Hydrogen in a hard sphere with an electric field and a magnetic field

In atomic units and without spin, H = ½(p + A)² − 1/r + 3z, with A = (−y, x, 0), in the continuum ball r < 2, with ψ = 0 at its wall. Enclose E, the lowest level with L_z = 0. Levels are counted within that sector.

Bounds are rounded outwards (lower ones and floors down, upper ones up). Gaps come from the printed numbers.

Split off U = 3z + 0.5(x² + y²), which is at least −6 in the ball. The rest, including L_z, separates, and local energies bound its first levels:
level | orbital | at least | with U = −6
1 | 1s | −0.126 | −6.126
2 | 2p | 1.576 | −4.424
3 | 3d | 3.327 | −2.673
4 | 2s | 3.327 | −2.673
5 | 4f | 5.342 | −0.658
6 | 3p | 6.269 | 0.269
7 | 5g | 7.646 | 1.646
8 | 4d | 9.314 | 3.314

Try f = (2 − r)Y(0, 0), where Y(ℓ, m) are normalized spherical harmonics with Condon–Shortley signs.
  zY(0, 0) = r[(√3/3)Y(1, 0)], and ⟨r⟩ = 1.
  (x² + y²)Y(0, 0) = r²[(2/3)Y(0, 0) − (2√5/15)Y(2, 0)], and ⟨r²⟩ = 8/7.
With ⟨½p²⟩ = 5/4 and ⟨1/r⟩ = 5/4, E ≤ 1.25 − 1.25 + 8/21 ≤ 0.381, and the variance is 4.496. Temple's bound E ≥ ⟨H⟩ − variance/(ρ − ⟨H⟩) needs a floor ρ under level 2 but above ⟨H⟩, and −4.424 is too low.

To raise it, replace U by sU − 6(1 − s), so that every level rises with s. A floor ρ for one level then stays valid at larger s. There, each negative root of (H − ρ)v = μ(H − ρ)²v in a basis gives a floor ρ + 1/μ for one of the levels below (Lehmann). With 105 polynomials, and each s chosen beforehand from their Ritz values:
s | floor used | new floors, from level 1 | seconds, given the matrices
0.2 | 3.314 for level 8 | −4.930, −3.219, −1.406, −1.380, 0.632, 1.510, 2.949 | 0.005
0.4 | 2.949 for level 7 | −3.857, −2.102, −0.192, −0.067, 1.914, 2.727 | 0.005
0.5 | 2.727 for level 6 | −3.365, −1.566, 0.380, 0.599, 2.550 | 0.005
0.75 | 2.550 for level 5 | −2.252, −0.268, 1.736, 2.240 | 0.005
0.8 | 2.240 for level 4 | −2.047, −0.014, 1.995 | 0.005
1 | 1.995 for level 3 | −1.277, 0.987 | 0.005
With ρ = 0.987 as the floor for level 2, the single function f gives E ≥ 0.3810 − 4.496/0.606 ≥ −7.1. Three orthogonal functions, each normalized, do better:
function | row of H | row of H² | coefficient
(2 − r)Y(0, 0) | 0.3810, 1.8516, −0.2057 | 4.641, 5.285, 2.538 | 5
r(2 − r)Y(1, 0) | 1.8516, 2.0833, 2.0000 | 5.285, 15.944, 12.582 | −3
r²(2 − r)Y(2, 0) | −0.2057, 2.0000, 4.2348 | 2.538, 12.582, 37.031 | 1
That mixture has ⟨H⟩ ≈ −37.0955/35 ≈ −1.0599, ⟨H²⟩ ≈ 87.89/35 ≈ 2.511 and variance 1.39, so −1.74 ≤ E ≤ −1.05.

Lehmann's lower bound is Temple's for the best mixture. Here it and Ritz's upper bound use polynomials in r, x, y and z that vanish at the wall, and Δ ≈ 2.26 is the distance to level 2.
degree | functions | Lehmann from 0.987 | Ritz | gap/Δ | seconds, given the matrices
1 | 1 | −7.1 | 0.4 | 3.3 | 0.004
2 | 3 | −1.71 | −0.80 | 0.40 | 0.003
3 | 6 | −1.32 | −1.15 | 0.075 | 0.004
4 | 10 | −1.281 | −1.252 | 0.013 | 0.004
5 | 15 | −1.2767 | −1.2728 | 0.0017 | 0.004
7 | 28 | −1.276089 | −1.276007 | 3.6e-5 | 0.004
9 | 45 | −1.2760370 | −1.2760345 | 1.1e-6 | 0.005
11 | 66 | −1.2760346583 | −1.2760346508 | 3.3e-9 | 0.006
The first floor, −4.424, is below E itself.

The best function has ⟨z⟩ ≈ −0.854 (f has 0) and ⟨x² + y²⟩ ≈ 0.472 (f has 0.762), and its largest weights are 0.5093 on Y(0, 0), 0.3765 on Y(1, 0), 0.0981 on Y(2, 0), 0.0145 on Y(3, 0) and 0.0014 on Y(4, 0) (uncertified).

Scaling the applied fields:
factor | steps in s | level 2's floor before | after | lower | upper
0.1 | 1 | 0.976 | 1.566 | −0.13750 | −0.13749
0.3 | 1 | −0.224 | 1.411 | −0.23697 | −0.23696
0.7 | 3 | −2.624 | 1.227 | −0.71604 | −0.71603
1 | 6 | −4.424 | 0.987 | −1.27604 | −1.27603
1.3 | 7 | −6.224 | 0.721 | −1.95546 | −1.95545